Choosing N-representability conditions beyond P, Q and G: 4 electrons in 7 orbitals of TiH₃⁺ with its Ti–H2, Ti–H3 and Ti–H4 bonds stretched to 2.30 Å

TiH₃⁺, trigonal planar at the metal, with its Ti–H2, Ti–H3 and Ti–H4 bonds stretched from 1.73 to 2.30 Å. It lies in the xz plane. We keep 4 electrons in 7 localized RHF/def2-SVP orbitals, and freeze the other 20. Filled in the mean field: 1 = σ(Ti–H2), 2 = σ(Ti–H4). Empty: 3 = dxy(Ti), 4 = dyz(Ti), 5 = σ*(Ti–H2), 6 = σ*(Ti–H4), 7 = outer σ(H2–Ti–H4). Outer orbitals lie beyond the valence shells.

H = Σ h_pq E_pq + ½ Σ (pq|rs)(E_pq E_rs − δ_qr E_ps), where E_pq = a_p†a_q + b_p†b_q, and a and b annihilate up and down electrons. Our bounds are for this finite model, defined by these rounded integrals, with h_pq = h_qp, (pq|rs) = (qp|rs) = (rs|pq) and all others zero. Repulsion integrals under 10 were replaced by their mean field. All energies are in millihartree.
h11 = −1492, h22 = −1492, h33 = −1586, h44 = −1594, h55 = −1363, h66 = −1363, h77 = −892, h12 = −3, h15 = −91, h16 = 28, h17 = 24, h25 = 28, h26 = −91, h27 = −24, h56 = 104, h57 = 5, h67 = −5
(11|11) = 439, (11|22) = 222, (11|33) = 335, (11|44) = 352, (11|55) = 403, (11|66) = 266, (11|77) = 274, (22|22) = 439, (22|33) = 348, (22|44) = 339, (22|55) = 266, (22|66) = 403, (22|77) = 274, (33|33) = 635, (33|44) = 587, (33|55) = 406, (33|66) = 418, (33|77) = 301, (44|44) = 635, (44|55) = 422, (44|66) = 410, (44|77) = 307, (55|55) = 432, (55|66) = 312, (55|77) = 293, (66|66) = 432, (66|77) = 293, (77|77) = 293
(14|14) = 10, (15|15) = 145, (17|17) = 27, (26|26) = 145, (27|27) = 27, (34|34) = 24, (35|35) = 12, (36|36) = 13, (45|45) = 13, (46|46) = 12, (56|56) = 13, (57|57) = 51, (67|67) = 51
(11|15) = −52, (11|17) = −24, (11|25) = −14, (11|26) = 71, (11|56) = −12, (11|57) = 76, (11|67) = 26, (22|15) = 71, (22|16) = −14, (22|26) = −52, (22|27) = 24, (22|56) = −12, (22|57) = −26, (22|67) = −76, (33|12) = −20, (33|15) = 138, (33|16) = −27, (33|17) = 22, (33|25) = −28, (33|26) = 141, (33|27) = −19, (33|56) = −50, (44|12) = −18, (44|15) = 142, (44|16) = −25, (44|17) = 20, (44|25) = −25, (44|26) = 139, (44|27) = −23, (44|56) = −47, (55|12) = −11, (55|16) = −21, (55|17) = −27, (55|25) = −17, (55|26) = 89, (55|27) = −13, (55|56) = −23, (55|57) = 53, (66|12) = −11, (66|15) = 89, (66|16) = −17, (66|17) = 13, (66|25) = −21, (66|27) = 27, (66|56) = −23, (66|67) = −53, (77|15) = 20, (77|26) = 20
(14|45) = 10, (15|17) = 41, (15|26) = 41, (15|27) = −11, (15|56) = −25, (15|57) = −53, (15|67) = −16, (17|26) = 11, (17|57) = −11, (26|27) = −41, (26|56) = −25, (26|57) = 16, (26|67) = 53, (27|67) = −11, (57|67) = 19

How cheaply can we bound the energy E of the lowest singlet to within 1? The variational 2-RDM (two-electron reduced density matrix) lower bound, or bootstrap, is a semidefinite program. Its unknowns are the one- and two-body moments (expectation values), and it minimizes ⟨H⟩ under conditions that the true state meets. The moments that it finds, the minimizer, need not be those of any state. They can be taken real, and averaged over spin rotations and the changes of orbitals' signs that leave H unchanged. We start with the sum rules ⟨N⟩ = 4, ⟨E_pq N⟩ = 4⟨E_pq⟩ and ⟨S²⟩ = 0, and with ⟨O†O⟩ ≥ 0 for every O that removes two electrons (the P condition), adds two (Q) or moves one (G). At each step we try further conditions, going on to larger ones, up to a limit, if none gains much. We shortlist them by their results, and from that list keep the cheapest that meets the target, or else the cheapest that gains at least nine tenths as much as the best.

For orbital 1, say, α1 = a1†a1, β1 = b1†b1, α1′ = 1 − α1, n1 = E11, m1 = 2 − n1, q1 = n1 − 1, S1 is its spin, and z1, s1 and d1 project on zero, single and double occupation. A configuration lists the number of electrons in each orbital. The upper bound comes from a trial state, here the lowest singlet eigenvector, at −4329.13. Its main configurations, with their weights rounded down, are 1201000 36.6%, 2101000 32.2%, 0201100 9.9%, 2001010 7.6%, 1101100 3.7%, 1101010 2.0%. Numbers are computed in floating point unless they are called proved. Proved bounds are rounded outwards. Unproved energies and gains can be off by 1 in their last digit, as we round them so that they add up. Working uses the printed numbers, an expectation value given without working uses the unrounded moments, and a 0 may be a small number rounded.

Step 1. P, Q and G give −4335.36, which leaves a gap of 6.23. We show a few of the moments, rounded, in units of 10⁻⁴. We mostly pick ones that differ a lot from the trial state's, or that a test below depends on.
moment | meaning | trial state | minimizer
q4 | excess electrons in dyz(Ti) | 0 | −4969
s4 | dyz(Ti) singly occupied | 10000 | 4988
z1 | σ(Ti–H2) empty | 1427 | 1227
m1n5 | holes in σ(Ti–H2) times electrons in σ*(Ti–H2) | 3735 | 3843
n3n5 | electrons in dxy(Ti) times electrons in σ*(Ti–H2) | 0 | 864
S1·S3 | spin correlation of σ(Ti–H2) and dxy(Ti) | 0 | −1348
E51² | a pair from σ(Ti–H2) to σ*(Ti–H2) | −2035 | −3077
Against the trial state, the minimizer changes the terms of H that move no electrons by −1.5. Among the others, it saves most on moving a pair from σ(Ti–H2) to σ*(Ti–H2) (−15.1), then two electrons from σ(Ti–H2) and σ(Ti–H4) to σ*(Ti–H2) and σ*(Ti–H4) (−7.2), then an electron from σ(Ti–H4) to σ*(Ti–H4) (−6.0).

Erdahl's T1 condition is ⟨O†O + OO†⟩ ≥ 0 for any sum O of products of three annihilators. The three-body terms cancel. T2 is like T1, but for products of a creator followed by two annihilators. The negative eigenvalues of the whole T1 matrix, over spin orbitals, add up to −1289 in those units, with most weight on products of the orbitals 115 (19%), 226 (17%), 114 (9%) and 125 (6%). Those of T2 add up to −6775, led by 3†15 (12%), 4†26 (7%), 6†15 (6%) and 5†26 (6%).

To find the numbered tests, we scan thousands of simple inequalities at the minimizer, and pick a few that it breaks, favouring short ones with a large estimated gain.

(1) This tests the amplitude for moving an electron from σ(Ti–H2) to σ*(Ti–H2) with the T2 operators u = b3†a1b5, v = b3†a1b6 and w = b3†a5b5, writing (u,v) for ⟨u†v + vu†⟩.
(u,u) = ⟨α1β3′β5 + α1′β3β5′⟩ = ⟨β5 + α1′β3 − α1′β5 − β3β5⟩ = 1006 + 129 − 951 − 197 = −13, which is already impossible
(v,v) = ⟨α1β3′β6 + α1′β3β6′⟩ = ⟨β6 + α1′β3 − α1′β6 − β3β6⟩ = 959 + 129 − 338 − 125 = 625
(w,w) = ⟨β3′α5β5 + β3α5′β5′⟩ = ⟨β3 − β3α5 − β3β5 + α5β5⟩ = 2271 − 235 − 197 + 495 = 2334
(u,v) = ⟨b6†b5 − b6†b5α1′ − b6†b5β3⟩ = −120 − 4 − 34 = −158
(u,w) = ⟨−a5†a1β3 + a5†a1β5⟩ = −(−421) + 83 = 504
(v,w) = ⟨a5†b5†b6a1⟩ = −51
For O = 5u + v − w, (O,O) = 25(−13) + 625 + 2334 + 10(−158) − 10(504) − 2(−51) = −3884, which is impossible. The trial state gives 1847.

(2) X = m1 − n5, or 2 less the electrons in σ(Ti–H2) and σ*(Ti–H2), takes integer values, so X² ≥ X.
⟨X⟩ = ⟨m1 − n5⟩ = 6286 − 2012 = 4274
⟨X²⟩ = ⟨m1 + n5 + 2 z1 + 2 d5 − 2 m1n5⟩ = 6286 + 2012 + 2(1227) + 2(495) − 2(3843) = 4056
⟨½X(X − 1)⟩ = ½(4056) − ½(4274) = −109, which is impossible. The trial state gives 62. Mixing in 109/171 ≈ 64% of the trial state would repair it, so alone it can close at most that much of the gap.

T2′ extends T2 by letting each of its two squares add its own single annihilators, on any of the same orbitals, to O. Braces limit O to some orbitals. Three sets in braces give the orbitals for each of O's three factors. Doublet or quartet limits O to that spin. We can ask that a few orbitals have a positive reduced density matrix, with only the electron numbers and spins that the other orbitals can complete. Its higher moments are new unknowns, shared with any other condition on those orbitals.
A condition's cost is its number of Lagrange multipliers: one for an equation or inequality, and r(r + 1)/2 for each spin block with r rows, which makes 3724 for P, Q and G. Its least eigenvalue is that of its matrix at the current minimizer, in the moments' units, with a row for each distinct product of operators. Its gain is the rise in the bound when we add it and solve again. A density matrix has a row for each allowed state. Higher moments are chosen to make the least eigenvalue as large as possible, even where kept conditions share them.
To search for good orbitals for a type of condition, we estimate the gains of many choices, solve with up to three of the most promising, and list the best. Other candidates may just take the orbitals of a numbered test. In all we solve with 16 conditions, and list 9.
condition | cost | least eigenvalue | gain
(2) alone | 1 | – | 0.17
(1) with any coefficients | 6 | −144 | 0.20
(2) for every choice of orbitals | 21 | – | 0.18
T2 on {3}†{1,5}{5,6} | 34 | −201 | 0.27
T1 on {2,6}{2,6}{2,5,7} | 58 | −134 | 1.44
T2′ on {3}†{5}{1,6} | 81 | −90 | 0.12
density matrix of {1,2,6} | 91 | −14 | 0.95
quartet T1 on {1,2,3,4,5,6} | 210 | 110 | 0.00
quartet T2 on {1,3,5,6}†{1,5,6}{2,5,6} | 300 | −100 | 0.22
We keep T1 on {2,6}{2,6}{2,5,7}, and the gap falls to 4.79.

Step 2.
moment | meaning | trial state | minimizer
q4 | excess electrons in dyz(Ti) | 0 | −5333
s4 | dyz(Ti) singly occupied | 10000 | 4620
n3n5 | electrons in dxy(Ti) times electrons in σ*(Ti–H2) | 0 | 880
S1·S3 | spin correlation of σ(Ti–H2) and dxy(Ti) | 0 | −1330
E51² | a pair from σ(Ti–H2) to σ*(Ti–H2) | −2035 | −3031

The negative eigenvalues of T1 add up to −1087, led by 115 (15%), 125 (13%), 126 (11%) and 116 (7%). Those of T2 add up to −5680, led by 3†15 (13%), 5†15 (6%), 4†26 (5%) and 6†15 (5%).

(3) X = α1′ + β3 − α5 takes integer values, so X(X − 1) ≥ 0.
⟨½X(X − 1)⟩ = ⟨α5 + α1′β3 − α1′α5 − β3α5⟩ = 982 + 143 − 931 − 264 = −70, which is impossible. The trial state gives 148. So alone it can close at most 70/218 ≈ 32% of the gap.

We solve with 14 conditions, and list 7.
condition | cost | least eigenvalue | gain
(3) alone | 1 | – | 0.07
T1 on {1,5}{1,5}{5,6,7} | 58 | −93 | 0.74
T2′ on {3}†{5}{1,6} | 81 | −85 | 0.10
density matrix of {1,3,5} | 91 | −12 | 0.28
density matrix of {1,2,6} | 91 | −10 | 0.50
quartet T1 on {1,2,3,4,5,6} | 210 | 88 | 0.00
T1 on {1,2,5,6} | 220 | −150 | 0.92
We keep T1 on {1,2,5,6}, and the gap falls to 3.87.

Step 3.
moment | meaning | trial state | minimizer
q4 | excess electrons in dyz(Ti) | 0 | −5217
s4 | dyz(Ti) singly occupied | 10000 | 4732
n3n5 | electrons in dxy(Ti) times electrons in σ*(Ti–H2) | 0 | 821
S1·S3 | spin correlation of σ(Ti–H2) and dxy(Ti) | 0 | −1185
E51² | a pair from σ(Ti–H2) to σ*(Ti–H2) | −2035 | −2808

The negative eigenvalues of T1 add up to −579, led by 115 (14%), 223 (10%), 114 (8%) and 125 (8%). Those of T2 add up to −3411, led by 3†15 (17%), 4†26 (8%), 5†15 (5%) and 6†26 (4%).

(4) This tests the amplitude for moving an electron from σ(Ti–H2) to σ*(Ti–H2) with the T2 operators u = b3†a1b5, v = b3†a5b5 and w = b3†b5a6.
(u,u) = ⟨α1β3′β5 + α1′β3β5′⟩ = ⟨β5 + α1′β3 − α1′β5 − β3β5⟩ = 978 + 138 − 902 − 164 = 50
(v,v) = ⟨β3′α5β5 + β3α5′β5′⟩ = ⟨β3 − β3α5 − β3β5 + α5β5⟩ = 2424 − 247 − 164 + 411 = 2424
(w,w) = ⟨β3′β5α6 + β3β5′α6′⟩ = ⟨β3 − β3β5 − β3α6 + β5α6⟩ = 2424 − 164 − 404 + 131 = 1987
(u,v) = ⟨−a5†a1β3 + a5†a1β5⟩ = −(−460) + 75 = 535
(u,w) = ⟨a6†a1β3 − a6†a1β5⟩ = 194 − 8 = 186
(v,w) = ⟨a6†a5β3 − a6†a5β5⟩ = −65 − 67 = −132
For O = 9u − 2v − w, (O,O) = 81(50) + 4(2424) + 1987 − 36(535) − 18(186) + 4(−132) = −7403, which is impossible. The trial state gives 6180. So alone it can close at most 7403/13583 ≈ 55% of the gap.

We solve with 28 conditions, and list 12. From a long list like this one we also drop some at random, but never the best of all.
condition | cost | least eigenvalue | gain
(4) alone | 1 | – | 0.11
(4) with any coefficients | 6 | −86 | 0.11
T1 on {1}{1,5}{2,5,6,7} | 72 | −30 | 0.22
density matrix of {1,3,5} | 91 | −12 | 0.27
quartet T1 on {1,2,3,4,5,6} | 210 | 58 | 0.00
T1 on {1,5,6,7} | 220 | −38 | 0.44
T2′ on {3}†{1,5}{1,2,5,6} | 268 | −149 | 0.22
density matrix of {1,2,3,5} | 507 | −6.4 | 0.71
T2′ on {1,3,5} | 606 | −89 | 0.07
T2′ on {3}†{1,5,6}{1,2,5,6,7} | 606 | −166 | 0.31
T1 on {1,2,5,6,7} | 875 | −52 | 1.35
quartet T2 on {1,2,3,6,7}†{1,5,6,7}{2,5,6,7} | 1275 | −76 | 0.25
We keep T1 on {1,2,5,6,7}, and the gap falls to 2.52.

Step 4.
moment | meaning | trial state | minimizer
n3 | electrons in dxy(Ti) | 0 | 4825
q4 | excess electrons in dyz(Ti) | 0 | −5058
s4 | dyz(Ti) singly occupied | 10000 | 4870
E62 | an electron from σ(Ti–H4) to σ*(Ti–H4) | −2366 | −2539
E51² | a pair from σ(Ti–H2) to σ*(Ti–H2) | −2035 | −2725
Against the trial state, the minimizer changes the terms of H that move no electrons by −3.46. Among the others, it saves most on moving an electron from σ(Ti–H4) to σ*(Ti–H4) (−10.36), then a pair from σ(Ti–H2) to σ*(Ti–H2) (−10.00).

The negative eigenvalues of T1 add up to −440, led by 114 (16%), 145 (13%), 223 (12%) and 115 (11%). Those of T2 add up to −3268, led by 3†15 (17%), 4†26 (12%), 5†15 (5%) and 6†26 (4%).

We solve with 10 conditions, and list 5.
condition | cost | least eigenvalue | gain
density matrix of {1,2,3,5} | 507 | −7.0 | 0.73
T2′ on {3}†{1,2,5}{1,5,6,7} | 573 | −157 | 0.32
quartet T1 | 630 | 46 | 0.00
T1 on {1,4,5,6,7} | 875 | −24 | 0.16
T1 on {1,2,5}{1,4,6}{4,5,6,7} | 1396 | −78 | 0.25
We keep the density matrix of {1,2,3,5}, and the gap falls to 1.79.

Step 5.
moment | meaning | trial state | minimizer
n3 | electrons in dxy(Ti) | 0 | 4452
q4 | excess electrons in dyz(Ti) | 0 | −4645
s4 | dyz(Ti) singly occupied | 10000 | 5311
E62 | an electron from σ(Ti–H4) to σ*(Ti–H4) | −2366 | −2538
E51² | a pair from σ(Ti–H2) to σ*(Ti–H2) | −2035 | −2584

The negative eigenvalues of T1 add up to −100, led by 115 (31%), 117 (11%), 125 (10%) and 155 (8%). Those of T2 add up to −1171, led by 6†26 (9%), 6†15 (5%), 5†15 (5%) and 4†14 (4%).

We solve with 17 conditions, and list 10.
condition | cost | least eigenvalue | gain
density matrix of {1,2,5,6} | 507 | −2.2 | 0.52
T1 on {1,4,5,6,7} | 875 | −19 | 0.14
quartet T2 on {1,2,5,6,7} | 1275 | −27 | 0.16
T2′ on {2,5,6,7}†{2,5}{1,2,5,6} | 1921 | −10 | 0.09
T1 on {1,2,4,5,6,7} | 2695 | −24 | 0.20
T2 on {5,6,7}†{1,2,5,6}{1,3,5,6} | 2880 | −1.4 | 0.00
T2′ on {1,2,5,6,7}†{1,2,5}{1,2,6} | 3705 | −24 | 0.41
all of T1 | 6958 | −26 | 0.26
T2′ on {3,4,5,6}†{1,2,5,6}{1,2,3,4,5,6} | 11466 | −42 | 0.17
T2′ on {1,2,4,5,6,7} | 30201 | −83 | 1.46
We keep T2′ on {1,2,4,5,6,7}, and the gap falls to 0.33.

These five additions cost 31861, and meet the target. Leaving out each addition in turn would lose 0.00, 0.00, 0.48, 0.13 and 1.46. So T1 on {1,2,5,6,7}, the costliest that the target can spare, could now be dropped, which would save 875 and leave a gap of 0.81. For comparison, P, Q and G would leave 1.96 with all of T1 at a cost of 6958, or 1.12 with all of T2′ at a cost of 74781.

For the conditions that we kept, the Lagrange multipliers write H as a constant plus terms with nonnegative expectation values (a sum-of-squares certificate, too long to print). Rounding them and the trial state, checking in exact arithmetic and rounding the result outwards proves −4329.47 ≤ E ≤ −4329.13.
Evaluating the certificate in the trial state shows where the remaining gap is, rounded so as to add up: 0.07 in P, 0.01 in Q, 0.04 in T1 on {1,2,5,6,7}, 0.10 in the density matrix of {1,2,3,5} and 0.11 in T2′ on {1,2,4,5,6,7}. The other conditions have under 0.01 each.